Resonant atoms and molecules on the sawtooth chain at filling 2

Each site of the infinite sawtooth chain (a base chain of A sites, with a tip B joined to both ends of each base bond) holds any number of atoms a and molecules b, with n = n_a + 2n_b. An A site (1/2 of all) has 2 tip bonds and 2 base bonds, and a B site has 2 tip bonds.
H = −Σ_tip K_ij − ½ Σ_base K_ij + Σ u_i, with K_ij = a_i†a_j + ½b_i†b_j + h.c. and u = 8n(n − 1) + 8n_b − 4(b†a² + h.c.).
Bound e, the lowest energy per site at mean density ⟨n⟩ = 2.

Bounds and percentage ranges are rounded outwards (lower ends down, upper ends up). Gaps and other percentages come from the printed numbers.

Anderson's bound writes H as a sum of overlapping cluster Hamiltonians h, each at least its lowest level. A chemical potential handles the density: replacing u by v = u − 20n shifts e by −40. Each h conserves N = Σ n, so small N can be diagonalized (levels at or near the minimum are rounded down, to certified floors). For the tail of large N, h is bounded by a sum of one-site floors, since ±K_ij ≤ n_i + n_j, and b†a² + h.c. ≤ 4n_b + ¼n_a(n_a − 1) gives u ≥ −11n + 7n².
A tip bond, from A to B, has h = −K₁₂ + (1/3)v₁ + ½v₂. For N = 0…7 the lowest levels are 0, −10.277, −17.337, −21.541, −23.5651, −21.904, −17.699, −10.371. For whole n the floor is (7/3)n² − (34/3)n ≥ 8n − 40 on A and 3.5n² − 16.5n ≥ 8n − 42 on B, so h ≥ 8N − 82, which is at least −18 from N = 8 on.
A base bond has h = −½K₁₂ + (1/6)(v₁ + v₂). For N = 0…7 the lowest levels are 0, −3.833, −7.023, −8.791, −9.6482, −9.048, −7.365, −4.323. For whole n the floor is (7/6)n² − (17/3)n ≥ 3n − 16 on each end, so h ≥ 3N − 32, which is at least −8 from N = 8 on.
So e ≥ 40 − 23.5651 + 1/2 × (−9.6482) ≥ 11.610.

Trial states bound e from above. The best Gutzwiller product of one-site states that was found has probabilities P(0), P(1), … ≈ 0.001, 0.087, 0.823, 0.088, 0.001, <0.001, … with |⟨a⟩| = 0.80 and |⟨b⟩| = 0.07 on A, and <0.001, 0.061, 0.879, 0.059, 0.001, <0.001, … with |⟨a⟩| = 0.67 and |⟨b⟩| = 0.05 on B. From its unrounded amplitudes, on-site energy 14.265 and hopping −1.383 give e ≤ 12.882. Products of clusters of 2 sites, holding 1/2 of the tip bonds, give 12.743. A pair gas starts from n = 2 everywhere, each site in its lowest state, with energy 13.0718. Exciting a bond to the normalized first-order correction to its two sites costs Δ = 15.669, with matrix element τ = 2.8184 and 1.4092 on tip and base bonds. Let ψ be the square root of a distribution that excites disjoint bonds with weight y² each, y = 0.16 and 0.079. As ψ ≥ 0 and no off-diagonal element of H is positive, other hops can be dropped, and a bond that is excited with probability w adds at most w(Δ − 2τ/y). The monomer–dimer recursion gives w ≥ 0.023526 and 0.0055636. With 1 and 1/2 bonds per site that adds at most −0.5158, so e ≤ 12.556. Matrix-product states of bond dimension 2, 4, 8 and 12 give 12.623, 12.380, 12.374 and 12.373.

In the table, a cluster's bonds first have equal weights within a class, each with its share of its ends. Then each u, n and bond gets its own weight. The chemical potential is optimized for every entry. Sectors up to the listed N are certified one by one, on symmetric states, which hold the lowest level by Perron–Frobenius. Gaps from the reweighted bounds to 12.373 are relative to T = 1.55, the size of the hopping energy in the matrix-product state.
clusters | sites | N ≤ | states in the largest sector | e ≥ (equal) | e ≥ (reweighted) | gap | seconds
bonds | 2, 2 | 18 | 385 | 11.611 | 11.616 | 49% | 0.8
pairs of adjacent bonds of one class | 3, 3, 3 | 13 | 844 | 11.969 | 12.038 | 22% | 1
triangles | 3 | 13 | 844 | 12.050 | 12.050 | 21% | 0.2

At the optimum the 3-site cluster has N = 6. Thus 12.050 ≤ e ≤ 12.373, and the Gutzwiller bound is too high by 32% to 54% of T.

With the hopping scaled by s, using reweighted triangles:
s | e ≥ | Gutzwiller e ≤
1/4 | 13.017 | 13.072
1/2 | 12.839 | 13.072
3/4 | 12.518 | 13.072
5/4 | 11.450 | 12.434
3/2 | 10.741 | 11.837
2 | 9.092 | 10.373
As e is concave in s, the true hopping energy at s = 1 is at least (10.741 − 12.373)/0.5 = −3.264 and at most (12.373 − 12.839)/0.5 = −0.932.